Certifying the spin gap of a C₉H₉ anion with one triangle in the Pariser–Parr–Pople model

The neutral parent is C₉H₉, with the SMILES [CH2]C(=C)C=C1C(=C)C1=C. Its nine carbons, numbered in that order, have one π orbital each, and the nine bonds are 1–2–3, 4–5–6–7, 8–9, 2–4, 5–8 and 6–8. The Hamiltonian is H = −t Σ hᵢⱼ + U Σ nᵢ↑nᵢ↓ + Σ Vᵢⱼ(nᵢ − 1)(nⱼ − 1), where hᵢⱼ = Σσ (c†ᵢσ cⱼσ + h.c.) hops along a bond. Here t = 2.4 eV and U = 8 eV. The geometry is idealized as flat, with bonds of 1.4 Å, regular rings, radial bonds from the rings and 120° angles in the chains; 1–2–4–5 and 2–4–5–8 are trans. The last sum has each pair of atoms once. At r Å apart, Vᵢⱼ is the screened form U/(2√(1 + 0.6117r²)) rounded to 0.01 eV, which at the shortest distances gives 2.70 eV at 1.40 Å, 1.87 eV at 2.42 Å and 1.71 eV at 2.70 Å.

For 10 π electrons in this finite lattice model, E(S) is the lowest energy with total spin S. Which spin lies lowest, and by how much?

Bounds are rounded outwards (lower ones down, upper ones up). Gaps and ratios come from the rounded numbers.

The Hückel levels are −5.889, −4.127, −1.483, −1.188, 0, 0.870, 3.243, 3.883 and 4.691 eV, so 10 free electrons close a shell below a gap of 0.870 eV. Atom by atom, the frontier orbitals are (0.71, 0, −0.71, 0, 0, 0, 0, 0, 0) at 0 eV and (0.25, −0.09, 0.25, −0.46, 0.26, 0.18, −0.51, 0.18, −0.51) at 0.870 eV. The table has the first four of the five possible spins.

S | multiplets | free electrons | E(S) ≤ (Lanczos vector)
0 | 5,292 | −25.37 | −9.559
1 | 7,560 | −24.50 | −9.778
2 | 2,700 | −20.07 | −6.857
3 | 315 | −14.71 | −3.630

The trial states suggest Δ = E(0) − E(1) ≈ 0.219 eV, but a positive lower bound on Δ needs a lower bound on E(0) above −9.778 eV. We minimize ⟨H⟩ over moments for which ⟨A†B⟩ is a positive semidefinite matrix, and verify the dual solution in interval arithmetic. The sector enters as ⟨A†Z⟩ = 0 for Z = Σnᵢ − 10 and the total Sᶻ − S and S⁺, which annihilate a multiplet's top state. Rung 0 draws A and B from 1, cᵢσ, nᵢ, nᵢ↑nᵢ↓, cᵢ↑cᵢ↓ and the spins Sᵢ, and each later rung adds a family, all together with adjoints, spin-rotated images and i ↔ j.

rung | added | moments | seconds | E(0) ≥ | E(1) ≥ | Δ ≥ | Δ ≤
0 | – | 270 and 495 | 0.5 | −17.395 | −16.866 | −7.617 | 7.307
1 | nᵢ↓cᵢ↑ on the 9 atoms | 378 and 711 | 0.7 | −12.216 | −11.520 | −2.438 | 1.961
2 | c†ᵢσ cⱼσ′ and cᵢσ cⱼσ′ on the 9 bonds | 798 and 1835 | 6.9 | −11.130 | −10.489 | −1.352 | 0.930
3 | Sᶻᵢcⱼ↑ + S⁻ᵢcⱼ↓ on the 9 bonds | 1139 and 2523 | 13 | −10.619 | −10.228 | −0.841 | 0.669
4 | nᵢcⱼ↑ on the 9 bonds | 1672 and 3611 | 34 | −10.534 | −10.116 | −0.756 | 0.557

No rung proves Δ > 0: the last leaves 0.975 eV between the bounds on E(0), which is 4.5 times the expected gap. The differences of each rung's two lower bounds, −0.696, −0.641, −0.391 and −0.418 eV from rung 1 on, are only estimates, and rungs 1, 2, 3 and 4 have the sign opposite to the trial states'.

Fixing Sᶻ = 0 alone could never prove this order, since the triplet has such a component too. At rung 2 the bound with no condition on the spin is −11.234 eV, against −11.130 eV for S = 0.

Some uncertified moments at rung 4, beside the trial states', are:

moment | S = 0, optimum | S = 0, trial | S = 1, optimum | S = 1, trial
⟨Sᶻ₁⟩ | 0.000 | 0.000 | 0.311 | 0.331
⟨Sᶻ₂⟩ | 0.000 | 0.000 | −0.043 | −0.073
⟨Sᶻ₃⟩ | 0.000 | 0.000 | 0.318 | 0.333
⟨Sᶻ₄⟩ | 0.000 | 0.000 | 0.105 | 0.127
⟨Sᶻ₅⟩ | 0.000 | 0.000 | 0.038 | 0.010
⟨Sᶻ₆⟩ | 0.000 | 0.000 | −0.017 | −0.030
⟨Sᶻ₇⟩ | 0.000 | 0.000 | 0.153 | 0.167
⟨Sᶻ₈⟩ | 0.000 | 0.000 | −0.016 | −0.030
⟨h₁₂⟩ | 1.146 | 1.145 | 1.066 | 1.097
⟨h₂₃⟩ | 1.130 | 1.067 | 1.054 | 1.092
⟨h₂₄⟩ | 0.883 | 0.907 | 0.996 | 0.941
⟨h₄₅⟩ | 1.269 | 1.362 | 1.175 | 1.210
⟨h₅₆⟩ | 0.804 | 0.738 | 0.813 | 0.828
⟨h₅₈⟩ | 0.806 | 0.738 | 0.813 | 0.828
⟨h₆₇⟩ | 1.386 | 1.525 | 1.379 | 1.403
⟨h₆₈⟩ | 0.770 | 0.646 | 0.758 | 0.717
electrons per orbital at −1.483 | 1.885 | 1.864 | 1.889 | 1.906
electrons per orbital at −1.188 | 1.877 | 1.825 | 1.860 | 1.905
electrons per orbital at 0.000 | 1.317 | 1.781 | 1.031 | 1.000
electrons per orbital at 0.870 | 0.703 | 0.318 | 0.982 | 1.011

For the plain Hubbard model on the same graph, in units of t, the first rungs give these lower bounds on Δ.

model | E(1) ≤ | E(0) ≤ | difference | rung 1 | rung 2 | rung 3
Hubbard, U = 1t | −7.741 | −7.879 | −0.138 | −0.360 | −0.307 | −0.211
Hubbard, U = 2t | −5.569 | −5.554 | 0.015 | −0.596 | −0.470 | −0.262
Hubbard, U = 4t | −1.967 | −1.830 | 0.137 | −1.012 | −0.735 | −0.417